Raising a lower bound with many small moment matrices: one C–O π bond and one C–S σ bond of carbonyl sulfide with its C–S bond stretched to 2.05 Å

Carbonyl sulfide (COS, SMILES O=C=S), with its C–S bond stretched from 1.54 to 2.05 Å. Bond lengths in Å: O–C 1.15. We keep 4 electrons in 4 localized RHF/def2-SVP orbitals, and freeze the other 26. Filled in the mean field: 1 = σ(C–S), 2 = π(O–C). Empty: 3 = σ*(C–S), 4 = π*(O–C).

Let a_p and b_p remove an up and a down electron from orbital p, and E_pq = a_p†a_q + b_p†b_q. Then H = Σ h_pq E_pq + ½ Σ (pq|rs) (E_pq E_rs − δ_qr E_ps) is defined by these rounded integrals, with h_pq = h_qp and (pq|rs) = (qp|rs) = (rs|pq). Any others are set to zero. That can drop small repulsion integrals. With that and the rounding, this H is only a model of the active space. Energies are in millihartree.
h11 = −2031, h22 = −2005, h33 = −1101, h44 = −1646, h13 = −249, h24 = 53
(11|11) = 615, (11|22) = 344, (11|33) = 429, (11|44) = 475, (22|22) = 649, (22|33) = 233, (22|44) = 512, (33|33) = 470, (33|44) = 318, (44|44) = 548
(12|12) = 13, (13|13) = 95, (14|14) = 57, (23|23) = 3, (24|24) = 135, (34|34) = 17
(11|13) = 106, (11|24) = −96, (22|13) = 75, (22|24) = 113, (33|13) = −22, (33|24) = −55, (44|13) = 110, (44|24) = −24
(12|14) = −26, (12|23) = 6, (12|34) = −13, (13|24) = −30, (14|23) = −12, (14|34) = 29, (23|34) = −7

E₀ is the lowest energy of this finite-basis H for 4 electrons with total spin 0. ⟨H⟩ is linear in the moments γ_pq = ⟨E_pq⟩ and Γ(pq|rs) = ⟨E_pq E_rs⟩ − δ_qr γ_ps, the spin-free one- and two-electron reduced density matrices (RDMs). As H is real, we can take the state to be real, with γ_pq = γ_qp and Γ(pq|rs) = Γ(rs|pq) = Γ(qp|sr). Minimizing ⟨H⟩ over all values of the moments that meet a chosen set of necessary conditions is a semidefinite program, and gives a lower bound (the variational 2-RDM method, or bootstrap).

Our operators are the excitations E_pq, the triplet excitations M_pq = √6 b_p†a_q, the singlet pairs S_pq = b_q a_p + b_p a_q, the triplet pairs T_pq = √6 a_q a_p, the hole pairs S† and T†, and c_p = √2 a_p and c†. The square roots only clear fractions. Averaging a state over all directions of its spin leaves γ and Γ unchanged, so we always do so, for trial states too. Then γ and Γ determine the averages of our operators' products. Normal ordering gives
⟨E_pq†E_rs⟩ = δ_pr γ_qs + Γ(qp|rs)
⟨M_pq†M_rs⟩ = 3δ_pr γ_qs − Γ(qp|rs) − 2Γ(qs|rp)
⟨S_pq†S_rs⟩ = Γ(pr|qs) + Γ(ps|qr)
⟨T_pq†T_rs⟩ = Γ(pr|qs) − Γ(ps|qr)
For holes, add 2δ_pq w_rs + 2δ_rs w_pq − δ_ps w_rq − δ_rq w_ps to each Γ(pq|rs), where w = δ − γ.

The N-representability conditions that we impose are:
- Sum rules, two for the number of electrons and one for the total spin: R = Σ γ_pp − 4, R_pq = Σ_r Γ(pq|rr) − 3γ_pq and V_pq = Σ_r Γ(pr|rq) are zero.
- Box bounds: 0 ≤ γ_pp ≤ 2, 0 ≤ Γ(pp|qq) ≤ 4, and any other γ is within ±1 and Γ within ±2.
- ⟨A†A⟩ ≥ 0 for each single operator A above.
- The square O†O has ⟨O†O⟩ ≥ 0 for every real combination O of the operators in a chosen basis, so that their moment matrix ⟨A†B⟩ is positive semidefinite. It has a block for each type of operator, and the constant 1 counts as type E. Complete blocks give the P (S, T), Q (S†, T†) and G (E, M) conditions.

This H is small enough to diagonalize, so we do that first. To make a trial state, we take the main kets of the exact lowest state, and optimize and round their amplitudes. This trial state, which we don't normalize, gives an upper bound. In its kets, pq creates the singlet pair a_p†b_q† + a_q†b_p†, and pp creates a_p†b_p†.
ψ = 200|11 22⟩ − 27|11 44⟩ − 15|22 33⟩ − 9|22 44⟩ − 6|11 24⟩ − 4|12 34⟩ − 4|13 22⟩ + 2|13 24⟩ + 2|13 44⟩ + 2|33 44⟩
Its energy is U ≈ −5488.262, and its correlation energy, counted from its first ket, is 30. The orbitals hold 1.98, 1.96, 0.01 and 0.04 electrons, each rounded separately. By the gap we mean U minus the lower bound, and by a gain or loss a rise or fall of the lower bound. We also solve with complete blocks beforehand, and use that bound and E₀ to judge our progress and decide when to stop.

We start with these operators in the basis:
Complete blocks: S
The bound is then −5896.

Small matrices are cheaper than large ones, so instead of enlarging that basis we now choose small sets of operators of one type, and require each set's own moment matrix to be positive semidefinite. Sets may overlap. A step can start a new set, extend one, or merge two, and its cost is the number of new entries below the diagonal. At each step we look for moves that would rule out the current minimizer, and shortlist them by cheap estimates that use ψ. We try each candidate by solving again, and keep the one that gains most for its cost. Those that we show or work through are picked afterwards: the best of each sort of move, and a random sample of the others. Choices are made before rounding, and ties or very near ties are broken arbitrarily. Gains, losses and computed bounds follow from the rounded gaps, so a very small gain or loss shows as zero. Moments, matrix entries, weights and other diagnostics are each rounded from unrounded values, so they can disagree in the last digits, or show as zero when small. Numbers are computed in floating point unless they are called proved. Proved bounds are rounded outwards, and the windows between them come from the printed numbers, as do percentages. By the minimizer we mean the optimal moments, taken near their analytic centre if they aren't unique.

Steps 1 to 6, showing only what we keep:
step | gap | choice | cost | gain
1 | 408 | start {M12, M14} | 1 | 107
2 | 301 | start {M21, M43} | 1 | 68
3 | 232.7 | start {S22†, S24†} | 1 | 82.2
4 | 150.5 | start {E13, E42} | 1 | 58.6
5 | 91.9 | start {M21, M23} | 1 | 50.5
6 | 41.4 | start {E14, E21} | 1 | 8.3

Step 7. The gap is 33.1. We try 23 candidates, and show 7.
The minimizer has Γ(14|32) = −2.00 (0.00 in ψ; coefficient −24 in ⟨H⟩, counting every term with this moment), Γ(12|34) = 2 (0.00 in ψ; coefficient −26 in ⟨H⟩), Γ(11|33) = 0.01, Γ(13|31) = 0.01, Γ(22|44) = 0.01 and Γ(24|42) = 0.01. For O = T13 − T24,
⟨O†O⟩ = [Γ(11|33) − Γ(13|31)] + [Γ(22|44) − Γ(24|42)] − 2[Γ(12|34) − Γ(14|32)] = 0.00 + 0.00 − 8.00 = −8.00, against 0.01 in ψ.
candidate | a violated O | ⟨O†O⟩ | in ψ | cost | gain
add M21 to {M12, M14} | M12 − M21 | −10 | 0.2 | 2 | 1.8
add M12 to {M21, M43} | M12 − M21 | −10 | 0.2 | 2 | 5.7
add M34 to {M21, M43} | M21 − M34 | −3.8 | 0.24 | 2 | 4.2
start {E12, E21, E43} | E12 − 0.7 E43 + 0.6 E21 | −4.8 | 0.04 | 3 | 8.3
start {E14, E23} | E14 + E23 | −4.0 | <0.01 | 1 | 3.9
start {T13, T24} | T13 − T24 | −8.0 | 0.01 | 1 | 4.0
start {T13†, T24†} | T13† − T24† | −8.0 | 0.01 | 1 | 4.0
We start {T13, T24}.

The dual solution is a certificate: it writes ⟨H⟩ as the bound plus nonnegative terms, such as weighted squares. A term's slack is its value in ψ, so the slacks add up to the gap and show where the bound, or ψ, falls short. In a tight certificate, an operator's square can therefore have a large weight only if the operator nearly annihilates ψ. A certificate's split into squares isn't unique, so squares that we quote in different places can come from different splits.

Step 8. The gap is 29.13. We try 19 candidates, and show 8.
Terms with most slack, taking at most one from each block: the square of S44 + 0.53 S33 + 0.23 S22 + 0.18 S11 + … with weight 109 has 8; the square of E13 − 0.18 E42 with weight 103 has 5; the square of M21 + 0.88 M43 with weight 19 has 3.0.
candidate | a violated O | ⟨O†O⟩ | in ψ | cost | gain
merge {M12, M14} and {M21, M23} | M12 − M21 + 0.1 M23 | −10 | 0.2 | 4 | 2.48
add E11 to {E13, E42} | E13 − 0.2 E42 + 0.1 E11 | −0.023 | 0.090 | 2 | 1.88
add E24 to {E13, E42} | E13 − 0.9 E24 − 0.3 E42 | −0.25 | 0.063 | 2 | 3.64
add E31 to {E13, E42} | E13 + 0.2 E31 − 0.2 E42 | −0.047 | 0.085 | 2 | 5.61
add M41 to {M21, M23} | M23 + 0.9 M21 + 0.1 M41 | −0.088 | 0.13 | 2 | 1.00
start {E13, E24, E31} | E13 − E24 + 0.3 E31 | −0.27 | 0.13 | 3 | 3.58
start {M12, M21} | M12 − M21 | −10 | 0.2 | 1 | 1.80
start {S11†, S22†} | S11† + S22† | −6.9 | 0.15 | 1 | 1.76
We add E31 to {E13, E42}.

Step 9. The gap is 23.52. We try 18 candidates, and show 7.
Slack in each block or other part of the certificate, leaving out any that rounds to zero: single operators 1.1, E 3.8, M 5.3, S 11.5, S† 1.6, T 0.2.
The minimizer has Γ(12|12) = −1.81 (0.01 in ψ; coefficient 13 in ⟨H⟩), γ11 = 1.96, γ22 = 1.95 and Γ(12|21) = −1.93. For O = E12 + E21,
⟨O†O⟩ = [γ22 + Γ(12|21)] + [γ11 + Γ(12|21)] + 2Γ(12|12) = 0.02 + 0.03 − 3.62 = −3.57, against 0.09 in ψ.
candidate | a violated O | ⟨O†O⟩ | in ψ | cost | gain
merge {M12, M14} and {M21, M23} | M12 − M21 + 0.1 M23 | −11 | 0.2 | 4 | 3.31
add E12 to {E14, E21} | E12 + E21 | −3.6 | 0.09 | 2 | 4.00
add M12 to {M21, M43} | M12 − M21 | −11 | 0.2 | 2 | 2.58
add S11† to {S22†, S24†} | S11† + S22† | −7.1 | 0.15 | 2 | 2.66
start {E12, E21} | E12 + E21 | −3.6 | 0.09 | 1 | 2.51
start {M12, M21} | M12 − M21 | −11 | 0.2 | 1 | 2.55
start {S12†, S14†} | S14† − 0.8 S12† | −0.10 | 0.012 | 1 | 1.24
We start {M12, M21}.

Step 10. The gap is 20.97. We try 22 candidates, and show 7.
Terms with most slack: the square of E13 + 0.15 E31 − 0.13 E42 with weight 136 has 4.1; the square of S44 + 0.3 S33 + 0.19 S22 + 0.16 S13 + … with weight 132 has 3.9.
The minimizer has Γ(23|34) = −0.13 (0.00 in ψ; coefficient −14 in ⟨H⟩), γ33 = 0.05, Γ(23|32) = −0.03 and Γ(34|43) = −0.04. For O = E23 + E43,
⟨O†O⟩ = [γ33 + Γ(23|32)] + [γ33 + Γ(34|43)] + 2Γ(23|34) = 0.02 + 0.01 − 0.26 = −0.23, against 0.014 in ψ.
candidate | a violated O | ⟨O†O⟩ | in ψ | cost | gain
merge {M21, M43} and {M21, M23} | M23 + M43 + 0.9 M21 | −0.33 | 0.13 | 1 | 2.14
add E12 to {E14, E21} | E12 − E14 | −0.33 | 0.022 | 2 | 1.53
add E24 to {E13, E31, E42} | E13 − E24 − 0.3 E42 | −0.28 | 0.058 | 3 | 5.10
start {E23, E43} | E23 + E43 | −0.23 | 0.014 | 1 | 1.04
start {M11, M13, M24} | M11 + 0.9 M24 − 0.7 M13 | −0.71 | 0.13 | 3 | 1.86
start {S12†, S14†} | S14† − 0.8 S12† | −0.17 | 0.012 | 1 | 2.35
start {T14†, T23†} | T14† + 0.8 T23† | −0.28 | 0.17 | 1 | 1.63
We start {S12†, S14†}.

Step 11. The gap is 18.62. We try 25 candidates, and show 6.
candidate | a violated O | ⟨O†O⟩ | in ψ | cost | gain
merge {M21, M23} and {M12, M21} | M12 − 0.9 M23 | −0.29 | 0.048 | 1 | 0.18
add E24 to {E13, E31, E42} | E24 − 0.9 E13 + 0.3 E42 | −0.18 | 0.057 | 3 | 4.00
add M14 to {M21, M43} | M21 + M43 + 0.9 M14 | −0.21 | 0.18 | 2 | 1.16
start {E13, E24, E42} | E24 − 0.9 E13 + 0.3 E42 | −0.18 | 0.057 | 3 | 2.37
start {M31, M33} | M33 + 0.1 M31 | −0.023 | 0.044 | 1 | 0.28
start {S11†, S33†} | S11† + 0.1 S33† | −0.028 | 0.010 | 1 | 0.23
We add E24 to {E13, E31, E42}.

Step 12. The gap is 14.62. We try 26 candidates, and show 8.
Slack by part: single operators 0.9, E 3.0, M 3.8, S 4.8, S† 1.9, T 0.2.
Terms with most slack: the square of S44 + 0.62 S33 + 0.17 S22 + 0.17 S11 + … with weight 99 has 2.9; the square of M12 + 0.46 M14 with weight 48 has 2.3; the square of E13 − 0.3 E24 + 0.16 E31 − 0.14 E42 with weight 104 has 1.9.
The minimizer has Γ(12|43) = 0.064 (0.02 in ψ; coefficient −26 in ⟨H⟩), Γ(13|42) = −0.053 (−0.01 in ψ; coefficient −60 in ⟨H⟩), Γ(11|44) = 0.06, Γ(14|41) = −0.04, Γ(22|33) = 0.033 and Γ(23|32) = −0.023. For O = T23 − 0.8 T14,
⟨O†O⟩ = [Γ(22|33) − Γ(23|32)] + 0.64[Γ(11|44) − Γ(14|41)] − 1.6[Γ(12|43) − Γ(13|42)] = 0.056 + 0.064 − 0.187 = −0.067, against 0.062 in ψ.
candidate | a violated O | ⟨O†O⟩ | in ψ | cost | gain
merge {M21, M43} and {M21, M23} | M21 + 0.9 M23 − 0.9 M43 | −0.11 | 0.10 | 1 | 0.63
add E41 to {E14, E21} | E14 − 0.6 E21 + 0.1 E41 | −0.019 | 0.018 | 2 | 0.67
add M14 to {M21, M23} | M21 + 0.7 M14 + 0.6 M23 | −0.080 | 0.11 | 2 | 0.80
add M43 to {M21, M23} | M21 + 0.9 M23 − 0.9 M43 | −0.11 | 0.10 | 2 | 0.63
add M23 to {M12, M21} | M12 − 0.9 M23 | −0.21 | 0.048 | 2 | 0.18
start {E21, E43} | E43 − 0.8 E21 | −0.053 | 0.013 | 1 | 0.37
start {M22, M44} | M44 + 0.4 M22 | −0.016 | 0.0085 | 1 | 0.68
start {T14, T23} | T23 − 0.8 T14 | −0.067 | 0.062 | 1 | 0.21
We start {M22, M44}.

Step 13. The gap is 13.94. We try 25 candidates, and show 7.
The minimizer has γ13 = −0.11 (−0.04 in ψ; coefficient −498 in ⟨H⟩). For A = M21, B = M23 and C = M43,
⟨A†A⟩ = 3γ11 − 2Γ(11|22) − Γ(12|21) = 0.042
⟨A†B⟩ = 3γ13 − Γ(12|23) − 2Γ(13|22) = −0.050, ⟨B†B⟩ = 3γ33 − 2Γ(22|33) − Γ(23|32) = 0.058
⟨A†C⟩ = −Γ(12|43) − 2Γ(13|42) = 0.035, ⟨B†C⟩ = −Γ(23|34) − 2Γ(24|33) = 0.023, ⟨C†C⟩ = 3γ33 − 2Γ(33|44) − Γ(34|43) = 0.06
So O = A + 0.8B − 0.7C has ⟨O†O⟩ = −0.046, against 0.10 in ψ.
candidate | a violated O | ⟨O†O⟩ | in ψ | cost | gain
merge {M21, M43} and {M21, M23} | M21 + 0.8 M23 − 0.7 M43 | −0.046 | 0.10 | 1 | 0.28
merge {M21, M23} and {M12, M21} | M12 − 0.8 M23 | −0.11 | 0.047 | 1 | 0.10
add S44† to {S22†, S24†} | S22† + 0.2 S44† | −0.045 | 0.017 | 2 | 0.96
start {M31, M33} | M33 + 0.06 M31 | −0.014 | 0.017 | 1 | 0.18
start {S11†, S24†, S33†} | S11† − 0.8 S24† + 0.1 S33† | −0.12 | 0.023 | 3 | 1.45
start {S22†, S44†} | S22† + 0.2 S44† | −0.045 | 0.017 | 1 | 0.93
start {T12†, T23†} | T12† + 0.8 T23† | −0.14 | 0.062 | 1 | 0.05
We start {S22†, S44†}.

Step 14. The gap is 13.01. We try 25 candidates, and show 6.
candidate | a violated O | ⟨O†O⟩ | in ψ | cost | gain
merge {M21, M43} and {M21, M23} | M21 + 0.8 M23 − 0.8 M43 | −0.067 | 0.10 | 1 | 0.46
merge {M21, M23} and {M12, M21} | M12 − 0.8 M23 | −0.21 | 0.047 | 1 | 0.20
add M23 to {M12, M14} | M12 − 0.8 M23 | −0.21 | 0.047 | 2 | 0.17
add M14 to {M21, M23} | M21 + 0.7 M14 + 0.6 M23 | −0.076 | 0.11 | 2 | 0.79
start {E12, E34} | E12 − E34 | −0.057 | 0.028 | 1 | 0.44
start {E21, E43} | E43 − 0.8 E21 | −0.050 | 0.013 | 1 | 0.58
We start {E21, E43}.

Step 15. The gap is 12.43. We try 23 candidates, and show 8.
The minimizer has Γ(12|14) = 0.021 (−0.003 in ψ; coefficient −52 in ⟨H⟩), Γ(11|11) = 1.941 (1.98 in ψ), γ11 = 1.962, γ22 = 1.944, γ44 = 0.056, Γ(22|44) = 0.005 and Γ(24|42) = 0.005. For O = S24† − 0.8 S11†,
⟨O†O⟩ = [2 − γ22 − γ44 + Γ(22|44) + Γ(24|42)] + 0.64[4 − 4γ11 + 2Γ(11|11)] − 3.2Γ(12|14) = 0.010 + 0.022 − 0.067 = −0.035, against 0.034 in ψ.
candidate | a violated O | ⟨O†O⟩ | in ψ | cost | gain
merge {M21, M43} and {M21, M23} | M21 + 0.8 M23 − 0.7 M43 | −0.039 | 0.10 | 1 | 0.28
add E41 to {E14, E21} | E14 − 0.4 E21 + 0.1 E41 | −0.015 | 0.011 | 2 | 0.87
add E11 to {E13, E24, E31, E42} | E13 + 0.1 E31 − 0.08 E42 + 0.06 E11 | −0.012 | 0.011 | 4 | 0.68
add S11† to {S22†, S24†} | S24† − 0.8 S11† | −0.035 | 0.034 | 2 | 0.43
add S11† to {S22†, S44†} | S22† + 0.9 S11† + 0.2 S44† | −0.11 | 0.021 | 2 | 0.49
start {M12, M23} | M12 − 0.8 M23 | −0.14 | 0.047 | 1 | 0.06
start {S11†, S24†} | S24† − 0.8 S11† | −0.035 | 0.034 | 1 | 0.22
start {S11†, S33†} | S11† + 0.1 S33† | −0.031 | 0.010 | 1 | 0.36
We add E41 to {E14, E21}.

Step 16. The gap is 11.56. We try 23 candidates, and show 8.
The minimizer has Γ(13|13) = −0.26 (−0.15 in ψ; coefficient 95 in ⟨H⟩). For A = M13 and B = M31,
⟨A†A⟩ = 3γ33 − 2Γ(11|33) − Γ(13|31) = 0.086
⟨A†B⟩ = −3Γ(13|13) = 0.79, ⟨B†B⟩ = 3γ11 − 2Γ(11|33) − Γ(13|31) = 5.86
So O = A − 0.13B has ⟨O†O⟩ = −0.020, against 0.020 in ψ.
candidate | a violated O | ⟨O†O⟩ | in ψ | cost | gain
merge {M21, M43} and {M21, M23} | M21 + 0.8 M23 − 0.6 M43 | −0.036 | 0.10 | 1 | 0.31
add the constant to {E13, E24, E31, E42} | E13 + 0.14 E31 − 0.1 E42 + 0.1 | −0.0088 | 0.020 | 4 | 0.59
add E11 to {E13, E24, E31, E42} | E13 + 0.1 E31 − 0.07 E42 + 0.06 E11 | −0.011 | 0.010 | 4 | 0.78
add M41 to {M12, M14} | M12 + 0.7 M14 − 0.04 M41 | −0.0066 | 0.046 | 2 | 0.19
add M43 to {M21, M23} | M21 + 0.8 M23 − 0.6 M43 | −0.036 | 0.10 | 2 | 0.31
start {M13, M31} | M13 − 0.13 M31 | −0.020 | 0.020 | 1 | 0.34
start {M31, M33} | M33 + 0.06 M31 | −0.015 | 0.017 | 1 | 0.19
start {S11†, S33†} | S11† + 0.1 S33† | −0.031 | 0.010 | 1 | 0.37
We start {S11†, S33†}.

Step 17. The gap is 11.19. We try 23 candidates, and show 8.
candidate | a violated O | ⟨O†O⟩ | in ψ | cost | gain
merge {M21, M43} and {M21, M23} | M23 − M43 + 0.9 M21 | −0.13 | 0.089 | 1 | 1.51
merge {M21, M23} and {M12, M21} | M12 − 0.9 M23 − 0.7 M21 | −0.21 | 0.14 | 1 | 0.19
add M23 to {M21, M43} | M23 − M43 + 0.9 M21 | −0.13 | 0.089 | 2 | 1.51
add M12 to {M21, M23} | M12 − 0.9 M23 − 0.7 M21 | −0.21 | 0.14 | 2 | 0.19
add M23 to {M12, M21} | M12 − 0.9 M23 − 0.7 M21 | −0.21 | 0.14 | 2 | 0.19
add S24† to {S11†, S33†} | S11† − 0.9 S24† + 0.1 S33† | −0.037 | 0.025 | 2 | 0.26
add S44† to {S11†, S33†} | S11† + 0.1 S33† + 0.07 S44† | −0.015 | 0.0053 | 2 | 0.48
start {E23, E43} | E23 − 0.8 E43 | −0.033 | 0.013 | 1 | 0.25
We merge {M21, M43} and {M21, M23}.

Step 18. The gap is 9.68. We try 22 candidates, and show 7.
Terms with most slack: the square of S44 + 0.69 S33 + 0.16 S11 + 0.15 S22 + … with weight 83 has 1.5; the square of M43 − 0.96 M23 − 0.87 M21 with weight 14 has 1.2; the square of S14† − 0.3 S12† with weight 105 has 1.2.
candidate | a violated O | ⟨O†O⟩ | in ψ | cost | gain
merge {S22†, S24†} and {S22†, S44†} | S22† + 0.8 S24† + 0.13 S44† | −0.024 | 0.0020 | 1 | 0.31
add S11† to {S22†, S44†} | S22† + 0.8 S11† + 0.2 S44† | −0.086 | 0.018 | 2 | 0.24
add S24† to {S22†, S44†} | S22† + 0.8 S24† + 0.13 S44† | −0.024 | 0.0020 | 2 | 0.31
add S44† to {S11†, S33†} | S11† + 0.1 S33† + 0.07 S44† | −0.016 | 0.0053 | 2 | 0.92
start {E23, E43} | E23 − 0.9 E43 | −0.038 | 0.016 | 1 | 0.16
start {T14, T34} | T34 − 0.9 T14 | −0.18 | 0.11 | 1 | 0.03
start {T12†, T23†} | T12† − 0.9 T23† | −0.18 | 0.11 | 1 | 0.03
We add S44† to {S11†, S33†}.

Step 19. The gap is 8.76. We try 22 candidates, and show 9.
Slack by part: E 1.4, M 2.5, S 2.3, S† 2.6.
The minimizer has γ24 = −0.017 (−0.051 in ψ; coefficient 106 in ⟨H⟩). For A = S22†, B = S24† and C = S44†,
⟨A†A⟩ = 4 − 4γ22 + 2Γ(22|22) = 0.086
⟨A†B⟩ = −2γ24 + 2Γ(22|24) = −0.028, ⟨B†B⟩ = 2 − γ22 − γ44 + Γ(22|44) + Γ(24|42) = 0.009
⟨A†C⟩ = 2Γ(24|24) = −0.58, ⟨B†C⟩ = −2γ24 + 2Γ(24|44) = 0.04, ⟨C†C⟩ = 4 − 4γ44 + 2Γ(44|44) = 3.89
So O = A + 0.8B + 0.14C has ⟨O†O⟩ = −0.030, against 0.0039 in ψ.
candidate | a violated O | ⟨O†O⟩ | in ψ | cost | gain
merge {S22†, S24†} and {S22†, S44†} | S22† + 0.8 S24† + 0.14 S44† | −0.030 | 0.0039 | 1 | 0.50
add S44† to {S22†, S24†} | S22† + 0.8 S24† + 0.14 S44† | −0.030 | 0.0039 | 2 | 0.50
add S24† to {S22†, S44†} | S22† + 0.8 S24† + 0.14 S44† | −0.030 | 0.0039 | 2 | 0.50
start {E23, E43} | E23 − E43 | −0.051 | 0.020 | 1 | 0.36
start {M11, M13} | M11 − 0.8 M13 | −0.23 | 0.019 | 1 | 0.28
start {M11, M13, M22} | M13 + 0.9 M22 − 0.6 M11 | −0.56 | 0.041 | 3 | 0.42
start {M13, M22} | M22 + 0.9 M13 | −0.37 | 0.036 | 1 | 0.14
start {S11†, S13†} | S13† + 0.8 S11† | −0.15 | 0.018 | 1 | 0.25
start {T14, T34} | T34 − 0.9 T14 | −0.25 | 0.11 | 1 | 0.06
We merge {S22†, S24†} and {S22†, S44†}.

Step 20. The gap is 8.26. We try 22 candidates, and show 7.
The minimizer has Γ(12|12) = −0.016 (0.012 in ψ; coefficient 13 in ⟨H⟩) and Γ(22|22) = 1.943 (1.955 in ψ). For A = S22†, B = S11† and C = S44†,
⟨A†A⟩ = 4 − 4γ22 + 2Γ(22|22) = 0.083
⟨A†B⟩ = 2Γ(12|12) = −0.032, ⟨B†B⟩ = 4 − 4γ11 + 2Γ(11|11) = 0.06
⟨A†C⟩ = 2Γ(24|24) = −0.57, ⟨B†C⟩ = 2Γ(14|14) = −0.19, ⟨C†C⟩ = 4 − 4γ44 + 2Γ(44|44) = 3.90
So O = A + 0.6B + 0.2C has ⟨O†O⟩ = −0.051, against 0.014 in ψ.
candidate | a violated O | ⟨O†O⟩ | in ψ | cost | gain
merge {S11†, S33†, S44†} and {S22†, S24†, S44†} | S22† + 0.8 S11† − 0.6 S24† + 0.2 S44† | −0.093 | 0.017 | 4 | 0.86
add S11† to {S22†, S24†, S44†} | S22† + 0.6 S11† + 0.2 S44† | −0.051 | 0.014 | 3 | 0.70
add S13† to {S22†, S24†, S44†} | S13† + S22† + 0.1 S44† | −0.12 | 0.011 | 3 | 0.14
start {M11, M44} | M11 − M44 | −0.027 | 0.020 | 1 | 0.25
start {M12, M23} | M12 − 0.9 M23 | −0.11 | 0.048 | 1 | 0.04
start {M13, M31, M42} | M13 − 0.1 M31 + 0.06 M42 | −0.013 | 0.013 | 3 | 0.23
start {M42, M44} | M44 + 0.05 M42 | −0.0053 | 0.010 | 1 | 0.28
We start {M42, M44}.

Step 21, showing only what we keep:
step | gap | choice | cost | gain
21 | 7.98 | add M11 to {M42, M44} | 2 | 0.54

We stop here to keep the program small. We end with 12 sets and 27 entries, for which the bound is −5495.70 and the gap is 7.44:
set | loss if removed
E13, E24, E31, E42 | 73.4
E21, E43 | 1.52
E14, E21, E41 | 4.20
M12, M14 | 0.00
M12, M21 | 6.82
M22, M44 | 0.00
M21, M23, M43 | 52.2
M11, M42, M44 | 0.82
S12†, S14† | 0.56
S11†, S33†, S44† | 2.50
S22†, S24†, S44† | 18.25
T13, T24 | 3.99
Merging all the sets of each type would take 86 entries and leave a gap of 5.82.

Completing every block, which gives all of P, Q and G, would leave a gap of 1.867. Adding the T1 and T2 conditions as well, ⟨O†O + OO†⟩ ≥ 0 for every cubic O, would leave 0.221.

For a proof in whole numbers, we take the conditions that we chose, and leave out operators or split blocks wherever that loses little. We then search for whole numbers near their sum-of-squares certificate for 20⟨H⟩, by lattice reduction and simulated annealing, having found nothing good enough for 4⟨H⟩ or 10⟨H⟩. Each Gram matrix Z below is given by its lower triangle. It is positive semidefinite, since in Gaussian elimination no pivot is negative, and a zero pivot has only zeros beside it, and so Σ Z_AB ⟨A†B⟩ ≥ 0.

E13: 1397
E24: −1062 813
E31: 204 −156 30
E42: −204 156 −30 30
Pivots: 1397, 5.7, 0.06, 0

E43: 720
E21: −456 296
Pivots: 720, 7.2

E14: 677
E21: −516 398
E41: 58 −44 5
Pivots: 677, 4.7, 0.02

M12: 50
M21: −26 15
Pivots: 50, 1.5

M43: 579
M23: −466 378
M21: −296 240 153
Pivots: 579, 2.9, 0.62

M44: 1071
M11: −420 183
M42: 46 −18 2
Pivots: 1071, 18, 0.02

S44: 3125
S13: 290 2620
S33: 74 −1310 1753
S24: 370 −250 −70 167
S22: 496 60 15 57 79
S11: 158 −30 150 −2 26 23
Pivots: 3125, 2593, 1082, 46, 0.02, 0.13

S34: 2079
S23: −647 420
S14: 300 −100 53
S12: −240 80 −34 28
Pivots: 2079, 219, 10, 0.10

S14†: 1124
S12†: −519 248
Pivots: 1124, 8.4

S11†: 1992
S33†: 223 25
S44†: 98 11 5
Pivots: 1992, 0.04, 0.15

S24†: 2742
S22†: 1745 1231
S44†: 131 101 9
Pivots: 2742, 120, 0.16

T13: 734
T24: −10 82
Pivots: 734, 82

Sum rules: −22157 R + 3635 R11 + 3800 R13 + 3405 R22 − 2770 R24 + 1591 R33 + 3848 R44 − 966 V11 + 560 V13 + 465 V22 + 82 V24 − 447 V33 − 1433 V44
Subtract the averages of all these from 20⟨H⟩. For example, these coefficients of 20⟨H⟩ split as follows:
γ13: −9960 = 1440 (M) − 11400 (sum rules)
Γ(11|24): −3840 = 36 (M) − 68 (S) − 1038 (S†) − 2770 (sum rules)
Γ(12|21): 260 = 694 (E) − 218 (M) + 28 (S) + 248 (S†) − 501 (sum rules) + 9 (remainder)
Γ(13|13): 1900 = 408 (E) + 600 (S) + 892 (S†)
Γ(22|24): 4520 = 228 (S) + 6980 (S†) − 2688 (sum rules)
Γ(24|24): 2700 = 312 (E) + 1984 (S) + 404 (S†)
The remainder is −109904 + 22γ33 + 9Γ(12|21), which by the box bounds is at least −109922.
So E₀ ≥ −109922/20. The computed bound was −5495.70, so this shorter proof gives up 0.40.

With the trial state, we have proved −5496.10 ≤ E₀ ≤ −5488.26, a window of 7.84, or 26% of ψ's correlation energy. Our earlier diagonalization gave E₀ ≈ −5488.48, so the lower bound is off by 7.62 and the upper by 0.22.